Hydrogen at the focus of a hard spheroid

Let r₁ and r₂ be the distances from z = −1 and z = 1 on the axis. An electron is kept to r₁ + r₂ < 4, with ψ = 0 on the boundary and H = −½∇² − 1/r₂, in atomic units. Enclose E, the lowest level with L_z = 2, in the 3D continuum.

Bounds are rounded outwards (lower ones down, upper ones up), as are the least and greatest ratios before they are added. Gaps come from the printed numbers.

Removing the wall gives E ≥ −1/18. The ball of radius 1 about the nucleus fits inside, so a local-energy bound in it gives E ≤ 14.97. The ball of radius 3 contains the cavity, so a local-energy bound in it gives E ≥ 1.29280.

With ξ, η = (r₁ ± r₂)/2 and ψ = (x + iy)² f(ξ)g(η), 2r₁r₂(H − ε)ψ/ψ = α(ξ) + β(η), where
  αf = (1 − ξ²)f″ − 6ξf′ − (2εξ² + 2ξ)f,
  βg = (η² − 1)g″ + 6ηg′ + (2εη² − 2η)g.
For positive f and g that vanish at the wall, min α + min β ≥ 0 proves E ≥ ε, and max α + max β ≤ 0 proves E ≤ ε, since (H − ε)ψ/ψ then has one sign (Barta). Put ξ = 1 + t in f and η = 1 − 2t in g, with derivatives in t from now on. When a quotient's numerator and denominator are expanded in t^j(1 − t)^(n − j), it is a weighted mean of the ratios of their coefficients.

At ε = 4.2:
  αf = −(2t + t²)f″ − (6 + 6t)f′ − (10.4 + 18.8t + 8.4t²)f, and a finite α needs f″(1) = −4f′(1),
  f = (1 − t)(31 − 28t + 3t² + 2t³) = 31 − 59t + 31t² − t³ − 2t⁴,
  α = (31.6 − 79.6t + 42.8t² + 86t³ − 62.8t⁴ − 16.8t⁵)/(31 − 28t + 3t² + 2t³),
  with ratios 31.6/31 ≈ 1.019, 78.4/127 ≈ 0.617, 40.4/201 ≈ 0.201, 52.8/153 ≈ 0.345, 77.2/56 ≈ 1.379, 1.2/8 ≈ 0.150.
  βg = −(t − t²)g″ − (3 − 6t)g′ + (6.4 − 29.6t + 33.6t²)g,
  g = 2 + 3t − 4t² − 2t³ + 2t⁴,
  β = (3.8 + 10t − 73.2t² + 110.4t³ + 9.6t⁴ − 126.4t⁵ + 67.2t⁶)/(2 + 3t − 4t² − 2t³ + 2t⁴),
  with ratios 3.8/2 ≈ 1.900, 32.8/15 ≈ 2.187, 33.8/41 ≈ 0.824, −6.4/52 ≈ −0.123, 58.6/32 ≈ 1.831, 4/9 ≈ 0.444, 1.4/1 ≈ 1.400.
Since 0.15 − 0.13 > 0, E ≥ 4.2.

At ε = 5:
  αf = −(2t + t²)f″ − (6 + 6t)f′ − (12 + 22t + 10t²)f,
  f = (1 − t)(7 − 4t − 4t² + 4t³ − t⁴) = 7 − 11t + 8t³ − 5t⁴ + t⁵,
  α = (−18 + 26t − 42t² + 20t³ + 14t⁴ − 18t⁵ + 10t⁶)/(7 − 4t − 4t² + 4t³ − t⁴),
  with ratios −18/7 ≈ −2.571, −82/38 ≈ −2.158, −182/81 ≈ −2.247, −248/88 ≈ −2.818, −188/52 ≈ −3.615, −76/16 ≈ −4.750, −8/2 ≈ −4.000.
  βg = −(t − t²)g″ − (3 − 6t)g′ + (8 − 36t + 40t²)g,
  g = 2 + 4t − 2t² − 10t³ + 9t⁴ − 2t⁵,
  β = (4 + 42t² − 304t³ + 746t⁴ − 840t⁵ + 432t⁶ − 80t⁷)/(2 + 4t − 2t² − 10t³ + 9t⁴ − 2t⁵),
  with ratios 4/2 ≈ 2.000, 28/18 ≈ 1.556, 126/64 ≈ 1.969, 46/110 ≈ 0.418, 90/99 ≈ 0.909, 78/47 ≈ 1.660, 12/11 ≈ 1.091, 0/1 ≈ 0.000.
Since −2.15 + 2.00 < 0, E ≤ 5.

Polynomials fitted to flatten α and β do better, and are checked exactly. Numerical solutions guide the fits and each ε. The ranges are taken at ε ≈ E, and gaps are relative to the rise 4.66 above the free level.
degree | range of α | range of β | lower | upper | relative gap | seconds
2 | 19 | 2.6 | 3.7 | 9.7 | 1.3 | 0.2
3 | 2.6 | 1.4 | 4.2 | 6.3 | 0.45 | 0.2
4 | 0.76 | 0.26 | 4.48 | 4.77 | 0.062 | 0.2
6 | 0.0094 | 0.012 | 4.5980 | 4.6035 | 0.0012 | 0.2
8 | 7.3e-5 | 3.3e-4 | 4.60065 | 4.60076 | 2.4e-5 | 0.2
11 | 2.3e-9 | 8.0e-7 | 4.60070787 | 4.60070809 | 4.7e-8 | 0.2
15 | 9.2e-14 | 7.2e-11 | 4.600707980604 | 4.600707980625 | 4.5e-12 | 0.2
α and β approach the separation constants −1.115 and 1.115 (uncertified).

Scaling the wall and both foci together:
focus's z | lower | upper
0.7 | 9.845758 | 9.845759
0.9 | 5.772402 | 5.772403
1 | 4.600707 | 4.600708
1.4 | 2.192407 | 2.192408